When does the well e^(−r) − e^(−3r/2) first bind in the s wave? Pointwise and averaged bounds

Take H = −∇² − g v(r) (ħ = 1, mass ½) in the continuum in three dimensions, with v(r) = e^(−r) − e^(−3r/2). Bound states with ℓ = 0 appear at g = g₁, g₂, …. Write the radial function at zero energy as f/r, and bound g₁ by iterating from f₀ = 1 − e^(−r). Compare the start 1 − e^(−2r), and the case of v multiplied by e^(−r).

Bounds are rounded outwards (lower ones down, upper ones up), and Temple's parameter ρ is rounded down. Errors and gaps come from the printed numbers.

Let h = Gf be the bounded solution of −h″ = v f with h(0) = 0. G has a positive kernel and eigenvalues 1/gⱼ, so g₁ lies between the extremes of f/Gf for any positive f (Collatz–Wielandt). Put fₙ₊₁ = Gfₙ.

v f₀ = e^(−r) − e^(−3r/2) − e^(−2r) + e^(−5r/2)
f₁ = 419/900 − e^(−r) + 4e^(−3r/2)/9 + e^(−2r)/4 − 4e^(−5r/2)/25
f₀/f₁ has its minimum 1/(419/900) = 900/419 ≈ 2.1480 at r = ∞, and has its maximum, from the slopes, 1/(7/30) = 30/7 ≈ 4.2857 at r = 0.
v f₁ = 419e^(−r)/900 − 419e^(−3r/2)/900 − e^(−2r) + 13e^(−5r/2)/9 − 7e^(−3r)/36 − 41e^(−7r/2)/100 + 4e^(−4r)/25
f₂ = 6439/33075 − 419e^(−r)/900 + 419e^(−3r/2)/2025 + e^(−2r)/4 − 52e^(−5r/2)/225 + 7e^(−3r)/324 + 41e^(−7r/2)/1225 − e^(−4r)/100
f₁/f₂ has its minimum (419/900)/(6439/33075) = 61593/25756 ≈ 2.3914 at r = ∞, and has its maximum, from the slopes, (7/30)/(86/945) = 441/172 ≈ 2.5640 at r = 0. Then f₃ and f₄ are found in the same way, but not written out.

G is symmetric, so aᵢ₊ⱼ = ∫₀^∞ v fᵢ fⱼ dr depends only on i + j, and each aₖ/aₖ₊₁ is a Rayleigh quotient above g₁.
a₀ = 1 − 2/3 − 1 + 4/5 + 1/3 − 2/7 = 19/105 ≈ 0.1809524
a₁ = 27521/378000 ≈ 0.07280688, a₀/a₁ = 68400/27521 ≈ 2.485375
a₂ = 3093611/104247000 ≈ 0.02967578, a₁/a₂ ≈ 2.453411
a₃ ≈ 0.012118628, a₂/a₃ ≈ 2.448774
a₄ ≈ 0.0049503033, a₃/a₄ ≈ 2.448058

Temple's inequality needs a number ρ ≤ g₂. Here Tr G = ∫ r v dr = 5/9 ≈ 0.55556, so g₁ ≤ a₁/a₂ ≤ 2.454 gives g₂ ≥ 1/(5/9 − 1/2.454) ≥ 6.75. With ρ = 6.75, g₁ ≥ (ρaₖ₊₁ − aₖ)/(ρaₖ₊₂ − aₖ₊₁) if the numerator is positive, and k = 0 gives about 0.310494/0.127505. The row for fₙ gives the extremes of fₙ₋₁/fₙ, and then Temple's lower and Rayleigh's upper bound from the unrounded moments up to a₂ₙ, each pair with its relative gap.

iterate | least ratio | greatest | gap/g₁ | Temple | Rayleigh | gap/g₁
f₁ | 2.14 | 4.29 | 88% | 2.435 | 2.4535 | 0.76%
f₂ | 2.391 | 2.57 | 7.3% | 2.44765 | 2.44806 | 0.017%
f₃ | 2.4381 | 2.464 | 1.1% | 2.4479167 | 2.4479270 | 0.00042%
f₄ | 2.4463 | 2.4503 | 0.16% | 2.44792336 | 2.447923622 | 0.000011%

A validated node count gives 2.447923534 < g₁ < 2.447923536, and g₂ ≈ 15.34. Measured from the middle of that interval, the last step divided the least ratio's error by 6.1 and Rayleigh's by 40. Knowing g₂ ≥ 15.3 would raise Temple's bound at f₂ to 2.4479213, and cut its error from 0.011% to 0.000091%.

Starting instead from f₀ = 1 − e^(−2r):
v f₀ = e^(−r) − e^(−3r/2) − e^(−3r) + e^(−7r/2)
f₁ = 232/441 − e^(−r) + 4e^(−3r/2)/9 + e^(−3r)/9 − 4e^(−7r/2)/49
f₀/f₁ has its minimum 1/(232/441) = 441/232 ≈ 1.9009 at r = ∞, and has its maximum, from the slopes, 2/(2/7) = 7 at r = 0.
v f₁ = 232e^(−r)/441 − 232e^(−3r/2)/441 − e^(−2r) + 13e^(−5r/2)/9 − 4e^(−3r)/9 + e^(−4r)/9 − 85e^(−9r/2)/441 + 4e^(−5r)/49
f₂ = 458627/2041200 − 232e^(−r)/441 + 928e^(−3r/2)/3969 + e^(−2r)/4 − 52e^(−5r/2)/225 + 4e^(−3r)/81 − e^(−4r)/144 + 340e^(−9r/2)/35721 − 4e^(−5r)/1225
f₁/f₂ has its minimum (232/441)/(458627/2041200) = 7516800/3210389 ≈ 2.3414 at r = ∞, and has its maximum, from the slopes, (2/7)/(241/2268) = 648/241 ≈ 2.6888 at r = 0.
a₀ = 1 − 2/3 − 2/3 + 4/7 + 1/5 − 2/11 = 296/1155 ≈ 0.2562771
a₁ = 356063/3611790 ≈ 0.09858353, a₀/a₁ = 10181808/3916693 ≈ 2.599593
a₂ = 5778397/144729585 ≈ 0.03992547, a₁/a₂ ≈ 2.469189
So a₁/a₂ gives g₁ ≤ 2.470, an error of 0.90% instead of 0.23%, and f₁/f₂ lies between 2.34 and 2.69, a gap of 14% instead of 7.3%.

For v multiplied by e^(−r), from f₀ = 1 − e^(−r):
v f₀ = e^(−2r) − e^(−5r/2) − e^(−3r) + e^(−7r/2)
f₁ = 2669/44100 − e^(−2r)/4 + 4e^(−5r/2)/25 + e^(−3r)/9 − 4e^(−7r/2)/49
f₀/f₁ has an interior minimum just above 14.67 at r ≈ 1.2, and has its maximum, from the slopes, 1/(11/210) = 210/11 ≈ 19.091 at r = 0. Then f₂ is found in the same way, but not written out.
a₀ = 1/2 − 2/5 − 2/3 + 4/7 + 1/4 − 2/9 = 41/1260 ≈ 0.03253968
a₁ ≈ 0.0021584036, a₀/a₁ = 86186100/5716847 ≈ 15.07581
a₂ ≈ 0.00014330938, a₁/a₂ ≈ 15.06115
a₃ ≈ 9.5157497×10⁻⁶, a₂/a₃ ≈ 15.06023
a₄ ≈ 6.3184896×10⁻⁷, a₃/a₄ ≈ 15.06017
Tr G = 9/100 = 0.09 and g₁ ≤ a₁/a₂ ≤ 15.07 allow ρ = 42.2. Temple's quotient at f₂ is about 0.00025825525/0.000017148276, so the moments give 15.060129 ≤ g₁ ≤ 15.0601652, while f₁/f₂ lies between 15.032 and 15.20. These gaps are 0.00024% and 1.1% of the node count's g₁ ≈ 15.06016.